A one-dimensional complex A₂B with contact forces

The real line holds two bosons A of mass 1 and charge −1 and one particle B of mass 1 and charge 1. H = Σpᵢ²/2mᵢ + Σgᵢⱼδ(xᵢ − xⱼ) over three pairs (ħ = 1), with the charges' products g(AA) = 1 and g(AB) = −1. Is A₂B stable, and where is the bottom E of its spectrum?

Decimal bounds, including those on the margin of stability, are rounded outwards (lower ones down, upper ones up). Percentages come from the printed bounds.

A pair of reduced mass μ has the cusp exp(−κ|x|), with κ = −μg: κ(AA) = −1 × 1/2 = −1/2 and κ(AB) = 1 × 1/2 = 1/2. So AB is bound at −½ × 1/2 × 1 = −1/4.

Hall–Post: the internal kinetic energy is the sum of the pairs' relative ones with weights (mᵢ + mⱼ)/3, and each weight divides that pair's energy. Dropping the AA repulsion leaves E ≥ −2 × (1/4)/(2/3) = −3/4 = −0.7500.

Barta: E is at least the least Hψ/ψ of any positive ψ. The product ψ of the three cusps cancels every δ, and decays in each gap at the rate a = Σκ of the pairs spanning it. With vᵢ = −∂ᵢ ln ψ/mᵢ, the two orderings up to reflection have
ordering | a | v | Hψ/ψ = −Σ½mv²
AAB | 0, 1 | 0, −1, 1 | −1/2 − 1/2 = −1
ABA | 0, 0 | 0, 0, 0 | 0
The least value, in AAB, proves E ≥ −1. The rate between A and AB is 0, so ψ is not normalizable and is no trial state.

The v need not be a gradient. Squaring ∂ᵢ + mᵢvᵢ proves E ≥ −max Σ½mv² whenever the separation speeds of two neighbours, before and after their exchange, add up to at least −2g: −2 for AA and 2 for AB. The optimum rounds to this, with v reversed and negated in mirror images.
ordering | v | Σ½mv²
AAB | 0, −0.67, 0.66 | 0.44225
ABA | −0.67, 0, 0.67 | 0.4489
In AAB, for instance, AA has 2 × (−0.67) = −1.34 and AB has 1.33 + 0.67 = 2 with ABA. Hence E ≥ −0.4489.

For an upper bound, let the rate in a gap depend freely on the two groups that it separates: a = 0.32 for A–AB and 0.85 for B–A₂.
ordering | probability | v | Σ½mv² | contacts Σga
AAB | 0.4295 | −0.32, −0.53, 0.85 | 0.5529 | 0.32 − 0.85 = −0.53
ABA | 0.5705 | −0.32, 0, 0.32 | 0.1024 | −0.32 − 0.32 = −0.64
The unrounded entries give E ≤ −0.2968, and sums of 3, 8 and 24 such functions, with identical particles told apart and then symmetrized, give −0.3263, −0.3326 and −0.3333 (0.69 s).

Against E ≤ −0.3333, relative gaps are 125% for Hall–Post, 200% for Barta and 33% for the unrounded v, whose bound is −0.4445 (7 ms). Dropping the AA repulsion lowers that to −0.536. Uncertified, the optimum's multipliers (and the trial state) give probability 0.667 (0.506) to AAB and 0.333 (0.494) to ABA, while ⟨δ⟩ is under 0.01 (0.10) for AA and 0.44 (0.38) for AB.

Thresholds are −1/4 for A + AB and 0 for B + A₂. So A₂B is stable, by at least 0.0833 and at most 0.1945, against A + AB.